Where Temple's bound loses for ¹Σ⁺, ³Σ⁺ and ³Π in two electrons on charges 3/2 and 3/4 at R = 4 bohr

Two electrons move in the continuum around fixed point charges: X(1) and X(2) are a distance R apart, where R = 4. In atomic units Ĥ = h₁ + h₂ + 1/r₁₂, with h = −∇²/2 − (3/2)/r_X(1) − (3/4)/r_X(2). Energies omit the Coulomb energy among the centres, (9/8)/4 ≈ 0.281. The point group is C∞v, of whose rotations about the z axis only multiples of 45° are used to sort the states. In each of the sectors ¹Σ⁺ (totally symmetric), ³Σ⁺ and ³Π (transforming like x), the levels are E₀ ≤ E₁ ≤ …, with each multiplet counted once. How is a trial function's residual spread over kinetic energy, and what does weighting it gain?

Bounds are rounded outwards (lower ones and ρ down, upper ones up), and gaps and percentages come from the printed numbers. Gaps, w and w·m are rounded up, and shares of ‖r‖² down.

Certified lower bounds on the levels of h include −1.3145 (1σ), −0.6634 (2σ), −0.4531 (1π), −0.4061 (3σ), −0.3703 (4σ), −0.2863 (2π) and −0.2245 (3π). Their sums bound the levels of Ĥ, as the repulsion is positive. Bazley's projection, 1/r₁₂ ≥ (Q r₁₂ Q)⁻¹ with Q spanned by the pairs of 37 orbitals, restores part of it:

sector | some low configurations without repulsion | Bazley's E₀ ≥ | Bazley's E₁ ≥
¹Σ⁺ | (1σ)² −2.6290, 1σ 2σ −1.9779, 1σ 3σ −1.7206 | −1.8939 | −1.6893
³Σ⁺ | 1σ 2σ −1.9779, 1σ 3σ −1.7206, 1σ 4σ −1.6848 | −1.7131 | −1.4653
³Π | 1σ 1π −1.7676, 1σ 2π −1.6008, 1σ 3π −1.5390 | −1.4829 | −1.4445

For a normalized ψ of K symmetrized correlated Gaussians, λ = ⟨Ĥ⟩ is an upper bound and r = (Ĥ − λ)ψ is the residual. If λ < ρ ≤ E₁, then (Ĥ − E₀)(Ĥ − ρ) ≥ 0, which gives Temple's E₀ ≥ λ − ‖r‖²/(ρ − λ). Even with half its kinetic energy, h is certified to stay above −2.6. So with T the electrons' kinetic energy and any s > 0, Ĥ + c ≥ (T + s)/2 for c = 5.2 + s/2. Dividing the product by Ĥ + c discounts the residual's short wavelengths, and gives the weighted bound E₀ ≥ λ − μ(ρ + c)/(ρ − λ) for a certified μ ≥ 2⟨r|(T + s)⁻¹|r⟩. Both norms are rounded up far enough to cover the rounding of λ.

Both norms come from m(t) = ⟨r|exp(−tT)|r⟩, in which kinetic energies above about 1/t are damped: ‖r‖² = m(0), and μ must be at least 2∫exp(−st)m(t)dt over t > 0. That integrand is convex, so trapezoids overestimate it, and any μ ≥ Σ w·m will do. The weight w is exp(−st) times the lengths of the intervals beside t, with 2/s for the unbounded one. Each sector's first table has m for several bases, and that sum for the largest, all rounded up. Its second compares some smaller bases' gaps with their error, estimated by the height δ of their λ above the best one.

¹Σ⁺ has ρ = −1.69, s = 1 and c = 5.7:

t | m, K = 16 | m, K = 64 | m, K = 256 | w | w·m
0 | 0.483 | 0.0752 | 0.0181 | 1.00×10⁻⁶ | 1.81×10⁻⁸
1×10⁻⁶ | not computed | not computed | 0.00263 | 5.00×10⁻⁶ | 1.32×10⁻⁸
5×10⁻⁶ | not computed | not computed | 0.000415 | 1.90×10⁻⁵ | 7.89×10⁻⁹
2×10⁻⁵ | not computed | 0.0124 | 0.000111 | 9.50×10⁻⁵ | 1.06×10⁻⁸
0.0001 | not computed | 0.00446 | 3.56×10⁻⁵ | 0.000480 | 1.71×10⁻⁸
0.0005 | 0.127 | 0.00156 | 1.27×10⁻⁵ | 0.00190 | 2.42×10⁻⁸
0.002 | 0.0522 | 0.000515 | 5.28×10⁻⁶ | 0.00949 | 5.02×10⁻⁸
0.01 | 0.0175 | 0.000132 | 1.56×10⁻⁶ | 0.0476 | 7.43×10⁻⁸
0.05 | 0.00431 | 3.12×10⁻⁵ | 3.26×10⁻⁷ | 0.181 | 5.91×10⁻⁸
0.2 | 0.000885 | 7.78×10⁻⁶ | 5.79×10⁻⁸ | 0.778 | 4.51×10⁻⁸
1 | 0.000128 | 9.25×10⁻⁷ | 4.20×10⁻⁹ | 1.04 | 4.37×10⁻⁹

The sum is at most 3.25×10⁻⁷. With μ = 3.25×10⁻⁷ and λ = −1.85592191 the gap is 3.25×10⁻⁷·4.01/0.16592191 ≤ 0.00000786, against Temple's 0.0181/0.16592191 ≤ 0.110. So E₀ ∈ [−1.85592977, −1.85592191].

K | λ | δ | ‖r‖² | μ | Temple gap/δ | weighted gap/δ
2 | −1.794 | 0.0619 | 1.86 | 0.107 | 289 | 67
4 | −1.825 | 0.0309 | 1.38 | 0.0425 | 331 | 41
16 | −1.8543 | 0.00162 | 0.483 | 0.00342 | 1815 | 52
32 | −1.85575 | 0.000172 | 0.210 | 0.000406 | 7366 | 57

³Σ⁺ has ρ = −1.466, s = 2 and c = 6.2:

t | m, K = 16 | m, K = 64 | m, K = 256 | w | w·m
0 | 0.474 | 0.0658 | 0.0162 | 1.00×10⁻⁶ | 1.62×10⁻⁸
1×10⁻⁶ | not computed | not computed | 0.00271 | 5.00×10⁻⁶ | 1.36×10⁻⁸
5×10⁻⁶ | not computed | not computed | 0.000299 | 1.90×10⁻⁵ | 5.69×10⁻⁹
2×10⁻⁵ | not computed | 0.0113 | 5.48×10⁻⁵ | 9.50×10⁻⁵ | 5.21×10⁻⁹
0.0001 | not computed | 0.00366 | 1.89×10⁻⁵ | 0.000480 | 9.08×10⁻⁹
0.0005 | 0.141 | 0.00102 | 8.55×10⁻⁶ | 0.00190 | 1.63×10⁻⁸
0.002 | 0.0450 | 0.000350 | 4.35×10⁻⁶ | 0.00947 | 4.12×10⁻⁸
0.01 | 0.0112 | 0.000102 | 1.60×10⁻⁶ | 0.0471 | 7.54×10⁻⁸
0.05 | 0.00277 | 2.47×10⁻⁵ | 3.68×10⁻⁷ | 0.172 | 6.33×10⁻⁸
0.2 | 0.000678 | 5.94×10⁻⁶ | 6.24×10⁻⁸ | 0.637 | 3.98×10⁻⁸
1 | 0.000103 | 6.46×10⁻⁷ | 4.71×10⁻⁹ | 0.244 | 1.15×10⁻⁹

The sum is at most 2.87×10⁻⁷. With μ = 2.87×10⁻⁷ and λ = −1.71086765 the gap is 2.87×10⁻⁷·4.734/0.24486765 ≤ 0.00000555, against Temple's 0.0162/0.24486765 ≤ 0.0662. So E₀ ∈ [−1.71087320, −1.71086765].

K | λ | δ | ‖r‖² | μ | Temple gap/δ | weighted gap/δ
2 | −1.637 | 0.0739 | 1.57 | 0.0976 | 124 | 37
4 | −1.690 | 0.0209 | 1.13 | 0.0317 | 241 | 32
8 | −1.7053 | 0.00557 | 0.781 | 0.00930 | 586 | 33
16 | −1.7097 | 0.00117 | 0.474 | 0.00240 | 1662 | 40
32 | −1.71074 | 0.000128 | 0.172 | 0.000249 | 5491 | 38

³Π has ρ = −1.445, s = 2 and c = 6.2 (its Gaussians also reach ³Φ, which Bazley's bound puts above −1.4445):

t | m, K = 16 | m, K = 64 | m, K = 256 | w | w·m
0 | 0.339 | 0.0755 | 0.0274 | 5.00×10⁻⁶ | 1.37×10⁻⁷
5×10⁻⁶ | not computed | not computed | 0.00277 | 2.00×10⁻⁵ | 5.54×10⁻⁸
2×10⁻⁵ | not computed | 0.0158 | 0.000614 | 9.50×10⁻⁵ | 5.84×10⁻⁸
0.0001 | not computed | 0.00405 | 0.000159 | 0.000480 | 7.64×10⁻⁸
0.0005 | 0.0663 | 0.00148 | 5.79×10⁻⁵ | 0.00190 | 1.11×10⁻⁷
0.002 | 0.0203 | 0.000617 | 2.24×10⁻⁵ | 0.00947 | 2.13×10⁻⁷
0.01 | 0.00626 | 0.000181 | 6.34×10⁻⁶ | 0.0471 | 2.99×10⁻⁷
0.05 | 0.00168 | 4.16×10⁻⁵ | 1.77×10⁻⁶ | 0.172 | 3.05×10⁻⁷
0.2 | 0.000523 | 1.08×10⁻⁵ | 5.24×10⁻⁷ | 0.637 | 3.34×10⁻⁷
1 | 9.28×10⁻⁵ | 1.65×10⁻⁶ | 8.09×10⁻⁸ | 0.244 | 1.98×10⁻⁸

The sum is at most 1.61×10⁻⁶. With μ = 1.61×10⁻⁶ and λ = −1.480272 the gap is 1.61×10⁻⁶·4.755/0.035272 ≤ 0.000218, against Temple's 0.0274/0.035272 ≤ 0.777. So E₀ ∈ [−1.480490, −1.480272].

K | λ | δ | ‖r‖² | μ | Temple gap/δ | weighted gap/δ
4 | −1.467 | 0.0133 | 0.686 | 0.00808 | 2344 | 131
8 | −1.4766 | 0.00367 | 0.591 | 0.00542 | 5096 | 222

At most 2.72 m(t) of ‖r‖² can lie at kinetic energies T < 1/t, so the rest lies higher. That share is shown for the largest basis, using a lower bound on its ‖r‖². The table also gives the factors by which the error and the two norms fall as K grows, and the enclosure's width relative to the ionization energy (the ion's ground energy, from a separate trial function, less this level's upper bound: −1.314 + 1.855 = 0.541 for ¹Σ⁺, −1.314 + 1.710 = 0.396 for ³Σ⁺, −1.314 + 1.480 = 0.166 for ³Π).

sector | share of ‖r‖² | K | δ falls by | μ by | ‖r‖² by | width | seconds for the largest basis
¹Σ⁺ | 1 − 2.72·0.000415/0.0180 ≥ 93% at T > 200000 | 4 → 32 | 180 | 105 | 6.6 | 0.0015% | 22
³Σ⁺ | 1 − 2.72·0.000299/0.0161 ≥ 94% at T > 200000 | 8 → 32 | 44 | 37 | 4.5 | 0.0014% | 21
³Π | 1 − 2.72·0.00277/0.0273 ≥ 72% at T > 200000 | 4 → 8 | 3.6 | 1.5 | 1.2 | 0.13% | 32